A two-dimensional donor in a disc with a harmonic potential and a Robin wall: Temple and Lehmann bounds

In effective atomic units, H = −½∇² − 1/r + ½r² acts in the 2D continuum region r < 1.5, with ∂ψ/∂r = −½ψ at r = 1.5. States go as e^(imφ). Enclose E, the lowest level with m = 0. Levels are counted within that sector.

Bounds, including intermediate ones, are rounded outwards (lower ones down, upper ones up). Gaps and percentages come from the printed numbers.

If E < ρ ≤ E₂, the second level, then (H − E)(H − ρ) ≥ 0. That gives Temple's E ≥ ⟨H⟩ − variance/(ρ − ⟨H⟩) whenever ⟨H⟩ < ρ. A polynomial with one node whose local energy Hψ/ψ is proved to exceed 1.53 shows that E₂ does too. Rounding down, take ρ = 1.5.

Put r = 1.5x and write the radial function as f(x). On 0 < x < 1,
  Hf = [−16x f″ − 16f′ − (48 − 81x³)f]/(72x).
The measure is x dx, and f needs f′(1) = −(3/4)f(1). In two dimensions ⟨H²⟩ diverges without the cusp f′(0) = −3f(0), so that is imposed too. The first three basis functions are
  f₁ = 11 − 33x + 18x²,  Hf₁ = 6 − 12x + (99/8)x² − (297/8)x³ + (81/4)x⁴
  f₂ = 15x² − 11x³,  Hf₂ = −40/3 + 12x + (22/3)x² + (135/8)x⁴ − (99/8)x⁵
  f₃ = 19x³ − 15x⁴,  Hf₃ = −38x + (122/3)x² + 10x³ + (171/8)x⁵ − (135/8)x⁶
i, j | ⟨fᵢ, fⱼ⟩ | ⟨fᵢ, Hfⱼ⟩ | ⟨Hfᵢ, Hfⱼ⟩
1, 1 | 123/20 | 10699/1120 | 310587/17920
1, 2 | −663/140 | −2719/320 | −798047/53760
2, 2 | 307/56 | 9287/2240 | 705427/34560
1, 3 | −613/140 | −1123/140 | −860701/49280
2, 3 | 403/84 | 1339/280 | 401699171/17297280
3, 3 | 103/24 | 211423/36960 | ≈30.8642864

Alone, f₁ has ⟨H⟩ = 10699/6888 ≈ 1.55, which isn't below 1.5, so it gives no lower bound.
The 2×2 secular equation 468096ε² + 108256ε − 1351503 = 0 has roots −1.8187 and 1.5875 (rounded up), so E ≤ −1.8187. Lehmann's vector, which maximizes the Temple bound, is near
  f = 4f₁ + 3f₂ = 44 − 132x + 117x² − 33x³,
  Hf = −16 − 12x + (143/2)x² − (297/2)x³ + (1053/8)x⁴ − (297/8)x⁵,
with ⟨H⟩ = −30841/76344 ≈ −0.404 and variance 2.910. Subtracting 2.910/1.904 ≈ 1.528 gives E ≥ −1.94.
The 3×3 secular equation ε³ − 8.68702ε² − 6.15743ε + 26.3719 ≈ 0 has roots −1.8960, 1.5377 and 9.0455 (rounded up), so E ≤ −1.8960. Lehmann's vector is near
  f = 8f₁ + 13f₂ − 4f₃ = 88 − 264x + 339x² − 219x³ + 60x⁴,
  Hf = −376/3 + 212x + (95/3)x² − 337x³ + (3051/8)x⁴ − (1971/8)x⁵ + (135/2)x⁶,
with ⟨H⟩ ≈ −1.87979 and variance 0.07475. Subtracting 0.07475/3.380 ≈ 0.02212 gives E ≥ −1.9020.

More polynomials close the gap, which is given relative to Δ = E₂ − E ≈ 3.43:
functions | Ritz upper | Temple with Ritz's vector | Lehmann lower | gap/Δ | seconds
1 | 1.56 | no bound | no bound | – | 0.001
2 | −1.81 | −2.08 | −1.94 | 0.038 | 0.003
3 | −1.8960 | −1.9027 | −1.9019 | 0.0017 | 0.004
4 | −1.89697 | −1.89729 | −1.89727 | 8.7e-5 | 0.005
6 | −1.89699869 | −1.89699901 | −1.89699898 | 8.5e-8 | 0.008

At ρ = 1.5, raising the lower bound from −1.9019 to −1.89699898 closes 83% of the 3-function gap.

Local-energy bounds on the same level with ∂ψ/∂r = −σψ at r = 1.5:
σ | lower | upper
0 | −1.9308 | −1.9307
0.7 | −1.8871 | −1.8870
7 | −1.8033 | −1.8032
∞ (ψ = 0) | −1.7697 | −1.7696